Two strictly correlated electrons in a triple dot

In continuous three-dimensional space, the density ρ is a sum of normalized Gaussians ∝ exp(−a|r − R|²) with centres R on the z axis: weight 1 with a = 1 at z = 0, weight 0.25 with a = 1 at z = 4 and weight 0.75 with a = 1 at z = 8. At distance d the two electrons repel with 1/d. V is the least mean repulsion of any plan, a joint distribution of their positions with density ρ.

Bounds on V are rounded outwards (lower ones down, upper ones up). Percentages come from the printed numbers.

Let s be the distance from the z axis. Each electron has ⟨z⟩ = 3.5, a variance of 14.25 in z, and ⟨s²⟩ = 1.000. The mean d² is at most 4(14.25 + 1.000), which would need a fixed centre of mass. As 1/d is falling and convex in d², V ≥ 0.1280, which misses by 9.4% of V (in percentages, the best upper bound below stands for V). Independent electrons would repel by 0.426 (uncertified).

Putting them on opposite sides of the axis keeps ρ and maximizes d² = (z − z′)² + (s + s′)², which leaves a transport problem in the half-plane of (z, s). On a mesh, a plan that pairs cells gives an upper bound. A bilinear Kantorovich potential with u(r) + u(r′) ≤ 1/d everywhere gives V ≥ ∫ρu. Both allow for the curvature of 1/d, at most 2/d³, inside the cells, and for the density beyond the mesh.
cells | V ≥ | V ≤ | gap/V | time
18×6 | 0.1334 | 0.1423 | 6.3% | 0.2 s
30×10 | 0.13970 | 0.14162 | 1.4% | 0.3 s
48×16 | 0.14083 | 0.14140 | 0.40% | 3 s
72×24 | 0.141097 | 0.141324 | 0.16% | 21 s
108×36 | 0.141184 | 0.141294 | 0.078% | 290 s

Moving the dots, with their shapes fixed (72×24 cells):
centres | V ≥ | V ≤
0, 1, 2 | 0.3526 | 0.3538
0, 2, 4 | 0.2437 | 0.2443
0, 6, 12 | 0.0979 | 0.0981

The rest is uncertified, from the finest mesh. For an electron at a given z, the table has the density per unit length, the mean number to its left, its partner's mean position and distance, u on and off the axis, and half the Hartree potential on the axis, which an independent partner would give. Only the potentials' slopes are comparable.
z | per length | number to the left | partner's z | distance | u, s = 0 | u, s = 0.9 | ½v_H
−1 | 0.21 | 0.08 | 4.0 | 5.2 | 0.097 | 0.092 | 0.49
0 | 0.56 | 0.50 | 7.5 | 7.8 | 0.117 | 0.115 | 0.64
1 | 0.21 | 0.92 | 8.6 | 8.0 | 0.132 | 0.130 | 0.52
2 | 0.01 | 1.00 | 8.3 | 7.5 | 0.146 | 0.144 | 0.37
3 | 0.05 | 1.02 | −1.1 | 4.9 | 0.140 | 0.130 | 0.35
4 | 0.14 | 1.12 | −0.8 | 5.3 | 0.102 | 0.095 | 0.36
5 | 0.05 | 1.23 | −0.6 | 5.9 | 0.069 | 0.065 | 0.33
6 | 0.01 | 1.25 | −0.5 | 6.8 | 0.044 | 0.041 | 0.33
7 | 0.16 | 1.31 | −0.4 | 7.6 | 0.025 | 0.023 | 0.43
8 | 0.42 | 1.62 | 0.2 | 8.0 | 0.009 | 0.007 | 0.52
9 | 0.16 | 1.94 | 1.0 | 8.1 | −0.007 | −0.008 | 0.40

The plan has a correlation coefficient of −0.78 along the axis and −0.97 across it. Its mean d² is 54.8, against the limit of 61.0, and d has mean 7.31 and spread 1.2. With 0.998 electrons below z = 2, both lie on one side of it with probability 0.01; the least possible is 0.002, and independence gives 0.50.